Blume–Emery–Griffiths model on the bcc lattice, with J₁, J₂, J₃, J₄, K₁ and D

The infinite bcc lattice consists of the integer points (x, y, z) with all three coordinates even or all odd, with metric R² = x² + y² + z². Each site has a spin S = 0 or ±1, and H = Σ J SᵢSⱼ + Σ K Sᵢ²Sⱼ² + Σ D Sᵢ², counting each pair once, with couplings labelled by symmetry class.

class | R² | example | pairs per site
1 | 3 | (0,0,0) to (1,1,1) | 4
2 | 4 | (0,0,0) to (2,0,0) | 3
3 | 8 | (0,0,0) to (2,2,0) | 6
4 | 11 | (0,0,0) to (3,1,1) | 12

Bound the ground-state energy per site, E₀, for (J₁, J₂, J₃, J₄, K₁, D) = (3, −2, 1, 1, 1, 5), (−8, 4, −4, 3, 3, 30), (−4, 1, 2, −1, 2, −4) and (6, −1, 1, −1, −1, 4).

With spatial averages Q = ⟨S²⟩, C = ⟨SᵢSⱼ⟩ and X = ⟨Sᵢ²Sⱼ²⟩, the energy per site is E = 4J₁C₁ + 3J₂C₂ + 6J₃C₃ + 12J₄C₄ + 4K₁X₁ + DQ. An inequality that holds in every state of a small cluster can be averaged over all the cluster's symmetry images. That makes it a linear constraint on these moments in any configuration, periodic or not. Below, a, b, c, … are the values on a cluster's sites, in order, and brackets give the classes of their pairs. Each step adds a constraint that the last optimum violates, and minimizes E again. The steps were picked from a wider search, with the final certificate known.

For (3, −2, 1, 1, 1, 5), E = 5Q + 12C₁ − 6C₂ + 6C₃ + 12C₄ + 4X₁. Term by term, E ≥ −36 at the moments (Q, C₁, C₂, C₃, C₄, X₁) = (0, −1, 1, −1, −1, 0).
On the pair a (0,0,0), b (2,0,0) [in class 2], the integer N = a−b has ⟨N⟩ = 0 and ⟨N²⟩ = 2Q − 2C₂, so N(N−1) ≥ 0 gives L₁ = Q − C₂ ≥ 0. It was −1 at the last optimum; now linear programming gives E ≥ −31 at (1, −1, 1, −1, −1, 0).
On (0,0,0), (1,1,1) [in class 1], ab + a²b² ≥ 0 in all 3² states, so L₂ = C₁ + X₁ ≥ 0. It was −1; now E ≥ −27 at (1, −1, 1, −1, −1, 1).
On the right triangle a (0,0,0), b (2,0,0), c (0,2,0) [ab, ac in class 2; bc in 3], (2a−b−c)(2a−b−c−1) ≥ 0 gives L₃ = 3Q − 4C₂ + C₃ ≥ 0. It was −2; now E ≥ −49/2 at (0, −1, −1/4, −1, −1, 1).
On the sites of L₂, a² + b² − 2a²b² ≥ 0 in all 3² states, so L₄ = Q − X₁ ≥ 0. It was −1; now E ≥ −24 at (1, −1, 1/2, −1, −1, 1).
On the sites of L₃, −ab − ac + bc ≥ −1 in all 3³ states, so L₅ = 1 − 2C₂ + C₃ ≥ 0. It was −1; now E ≥ −21 at (1, −1, 0, −1, −1, 1).
On (0,0,0), (0,2,0), (3,1,1) [ab in 2; ac, bc in 4], ab + ac + bc ≥ −1 in all 3³ states, so L₆ = 1 + C₂ + 2C₄ ≥ 0. It was −1; now E ≥ −15 at (1, −1, 1, 1, −1, 1).
The certificate is E + 15 = 9L₂ + 5L₄ + 6L₅ + 6L₆ + 3(1 + C₁), in which no term is negative. From above, a search of periodic cells suggests S = −1 where x ≡ 0 mod 2; otherwise S = +1 (2-site cell). Per cell SᵢSⱼ sums to −8 over 8, 6 over 6, 12 over 12 and −24 over 24 pairs, which matches the optimum, so E₀ = −15.
Relative to the ordering energy (a uniformly random configuration’s energy minus this one’s), 46/9 + 15 = 181/9, the gap went 104%, 80%, 60%, 47%, 45%, 30%, 0, and dropping one constraint reopens it to 36% (L₂), 17% (L₄), 30% (L₅) or 30% (L₆). For general couplings the multipliers are 4K₁ + D on L₂, D on L₄, 6J₃ on L₅, 3J₂ + 12J₃ on L₆, 4J₁ − 4K₁ − D on (1 + C₁) and 12J₄ − 6J₂ − 24J₃ on (1 + C₄). Varying J₃ alone, the proof holds for 1/2 ≤ J₃ ≤ 1.

For (−8, 4, −4, 3, 3, 30), E = 30Q − 32C₁ + 12C₂ − 24C₃ + 36C₄ + 12X₁. With L₁ to L₆, E ≥ −74 at (0, 1, 0, 1, −1/2, 0).
On the sites of L₂, (b−a)(b−a−1) ≥ 0 gives L₇ = Q − C₁ ≥ 0. It was −1; now E ≥ −50 at (1, 1, 1, 1, −1, 0).
On the sites of L₂, −ab + a²b² ≥ 0 in all 3² states, so L₈ = −C₁ + X₁ ≥ 0. It was −1; now E ≥ −42 at (0, 0, 0, 1, −1/2, 0).
On (0,0,0), (2,2,0) [in class 3], (a−b)(a−b−1) ≥ 0 gives L₉ = Q − C₃ ≥ 0. It was −1; now E ≥ −38 at (1, 1, 1, 1, −1, 1).
On (−2,0,0), (0,2,0), (1,1,1) [bc in 1; ab in 3; ac in 4], (2b−a−c)(2b−a−c−1) ≥ 0 gives L₁₀ = 3Q − 2C₁ − 2C₃ + C₄ ≥ 0. It was −2; now E ≥ −18 at (1, 0, 1, 1, −1, 0).
On the sites of L₂, −a² − b² + a²b² ≥ −1 in all 3² states, so L₁₁ = 1 − 2Q + X₁ ≥ 0. It was −1; now E ≥ −15 at (1/2, 0, 0, 1/2, −1/2, 0).
On the rectangle a (2,0,0), b (0,2,0), c (1,−1,1), d (−1,1,1) [ac, bd in 1; ab, cd in 3; ad, bc in 4], N = b+c−a−d has ⟨N⟩ = 0 and ⟨N²⟩ = 4Q − 4C₁ − 4C₃ + 4C₄, so N(N−1) ≥ 0 gives L₁₂ = Q − C₁ − C₃ + C₄ ≥ 0. It was −1/2; now E ≥ −12 at (0, 0, −1, 0, 0, 0).
On (0,0,0), (2,0,0), (1,1,1) [ac, bc in 1; ab in 2], (2c−a−b)(2c−a−b−1) ≥ 0 gives L₁₃ = 3Q − 4C₁ + C₂ ≥ 0. It was −1; now E ≥ −10 at (1/3, 0, −1, 1/3, 0, 0).
On the sites of L₆, a² + b² + 2ab + ac + bc ≥ 0 in all 3³ states, so L₁₄ = Q + C₂ + C₄ ≥ 0. It was −2/3; now E ≥ −3 at (1/2, 0, −1/2, 1/2, 0, 0).
The certificate is E + 3 = 8L₈ + 3L₁₁ + 24L₁₂ + 12L₁₄ + X₁. Take S = −1 where x + y + z ≡ 0 mod 4; S = +1 for 2; otherwise S = 0 (4-site cell). Per cell SᵢSⱼ sums to 0 over 16, −6 over 12, 12 over 24 and 0 over 48 pairs, which matches the optimum, so E₀ = −3.
Relative to the ordering energy, 76/3 + 3 = 85/3, the gap went 251%, 166%, 138%, 124%, 53%, 42%, 32%, 25%, 0, and dropping one constraint reopens it to 11% (L₈), 11% (L₁₁), 42% (L₁₂) or 25% (L₁₄). For general couplings the multipliers are 3J₂ − 4J₁ − 12J₄ on L₈, 3J₂ − 6J₃ − 12J₄ on L₉, (3J₂ − 6J₃ − D)/2 on L₁₁, 12J₄ − 3J₂ on L₁₂, 3J₂ on L₁₄ and (8J₁ − 9J₂ + 6J₃ + 24J₄ + 8K₁ + D)/2 on X₁. Varying D alone, the proof holds for 28 ≤ D ≤ 36. Above 36 the structure is beaten by S = 0 everywhere, with moments (0, 0, 0, 0, 0, 0).

For (−4, 1, 2, −1, 2, −4), E = −4Q − 16C₁ + 3C₂ + 12C₃ − 12C₄ + 8X₁. With L₁ to L₁₄, E ≥ −32 at (1, 3/4, 0, −1, 1, 1).
On the sites of L₆, (a+b−2c)(a+b−2c−1) ≥ 0 gives L₁₅ = 3Q + C₂ − 4C₄ ≥ 0. It was −1; now E ≥ −29 at (1, 3/4, 0, −1, 3/4, 1).
On (0,0,0), (2,2,0), (1,1,1) [ac, bc in 1; ab in 3], (2c−a−b)(2c−a−b−1) ≥ 0 gives L₁₆ = 3Q − 4C₁ + C₃ ≥ 0. It was −1; now E ≥ −25 at (1, 1/2, −1, −1, 1/2, 1).
On (0,0,0), (3,1,1), (1,3,1) [bc in 3; ab, ac in 4], −ab − ac + bc ≥ −1 in all 3³ states, so L₁₇ = 1 + C₃ − 2C₄ ≥ 0. It was −1; now E ≥ −19 at (1, 1/2, −1, −1, 0, 1).
On a (2,0,0), b (0,2,0), c (−1,−1,1), d (1,1,1), e (0,0,2) [ad, bd, ce, de in 1; ab, ae, be, cd in 3; ac, bc in 4], N = c+2d−a−b−e has ⟨N⟩ = 0 and ⟨N²⟩ = 8Q − 14C₁ + 10C₃ − 4C₄, so N(N−1) ≥ 0 gives L₁₈ = 4Q − 7C₁ + 5C₃ − 2C₄ ≥ 0. It was −9/2; now E ≥ −83/7 at (1, 3/7, −1, 0, 1/2, 1).
On the tetrahedron a (3,1,−1), b (0,0,0), c (0,2,0), d (3,1,1) [ad, bc in 2; ab, ac, bd, cd in 4], N = b+c−a−d has ⟨N⟩ = 0 and ⟨N²⟩ = 4Q + 4C₂ − 8C₄, so N(N−1) ≥ 0 gives L₁₉ = Q + C₂ − 2C₄ ≥ 0. It was −1; now E ≥ −9 at (1, 1, 1, 1, 1, 1).
The certificate is E + 9 = (1/4)L₈ + (31/4)L₁₁ + (3/4)L₁₇ + (9/4)L₁₈ + 3L₁₉ + (1/2)(1 − Q). Take S = +1 everywhere. Per cell SᵢSⱼ sums to 4 over 4, 3 over 3, 6 over 6 and 12 over 12 pairs, which matches the optimum, so E₀ = −9.
Relative to the ordering energy, 8/9 + 9 = 89/9, the gap went 233%, 202%, 162%, 101%, 29%, 0, and dropping one constraint reopens it to 78% (L₁₁), 4.3% (L₁₇), 101% (L₁₈) or 29% (L₁₉). Dropping just L₈ costs nothing. As C₄ = 1 − (7/8)L₈ + (7/8)L₁₁ − (5/8)L₁₇ + (1/8)L₁₈ − (5/4)(1 − Q), and C₄ ≤ 1 always, any configuration within ε of E₀ has 1 − (7/2)ε ≤ C₄ ≤ 1.

For (6, −1, 1, −1, −1, 4), E = 4Q + 24C₁ − 3C₂ + 6C₃ − 12C₄ − 4X₁. With L₁ to L₁₉, E ≥ −33 at (1, −1, 1, 1, 1, 1).
On (−2,0,0), (0,0,0), (1,1,1) [bc in 1; ab in 2; ac in 4], b² + c² − ab − ac + bc − b²c² ≥ 0 in all 3³ states, so L₂₀ = 2Q + C₁ − C₂ − C₄ − X₁ ≥ 0. It was −2; now E ≥ −30 at (1, −1, 0, −1, 0, 1).
On the sites of L₁₆, a² + b² + 2c² + 2ab + 2ac + 2bc − a²c² − b²c² ≥ 0 in all 3³ states, so L₂₁ = 2Q + 2C₁ + C₃ − X₁ ≥ 0. It was −2; now E ≥ −21 at (1, −1, −1/3, 1, 1/3, 1).
On the sites of L₁₀, b² + c² − ab − ac + bc − b²c² ≥ 0 in all 3³ states, so L₂₂ = 2Q + C₁ − C₃ − C₄ − X₁ ≥ 0. It was −4/3; now E ≥ −18 at (1, −1/2, 0, 0, 1/2, 1).
On a (0,0,0), b (2,0,0), c (0,2,0), d (2,2,0), e (1,1,1), f (1,1,3), add these lines, whose means follow the arrows:
  2e² → 2Q
  2(ae + be + ce + de) → 8C₁
  ab + ac + bd + cd − 2ef → 2C₂
  ad + bc → 2C₃
  −(af + bf + cf + df) → −4C₄
Over 3⁶ states the least sum is −2, so L₂₃ = 1 + Q + 4C₁ + C₂ + C₃ − 2C₄ ≥ 0. It was −1; now E ≥ −15 at (1, −2/3, 1/3, 1/3, 0, 1).
The certificate is E + 15 = 5L₁₁ + 6L₂₀ + 3L₂₁ + 3L₂₃ + 7(1 − Q). Take S = −1 where 3x − z ≡ 0, 2 mod 8; otherwise S = +1 (4-site cell). Per cell SᵢSⱼ sums to −8 over 16, 4 over 12, 0 over 24 and 8 over 48 pairs, and the moments are (1, −1/2, 1/3, 0, 1/6, 1), so E₀ = −15.
Relative to the ordering energy, 8/9 + 15 = 143/9, the gap went 113%, 94%, 38%, 19%, 0, and dropping one constraint reopens it to 8.4% (L₁₁), 15% (L₂₀), 15% (L₂₁) or 19% (L₂₃). The simpler choice of S = −1 where x ≡ 0 mod 2; otherwise S = +1 (2-site cell) has moments (1, −1, 1, 1, −1, 1), so the certificate's nonzero term is L₂₃ = 2, and it lies 3·2 = 6 above the lower bound.

The searches whose results were kept took 0.8 s.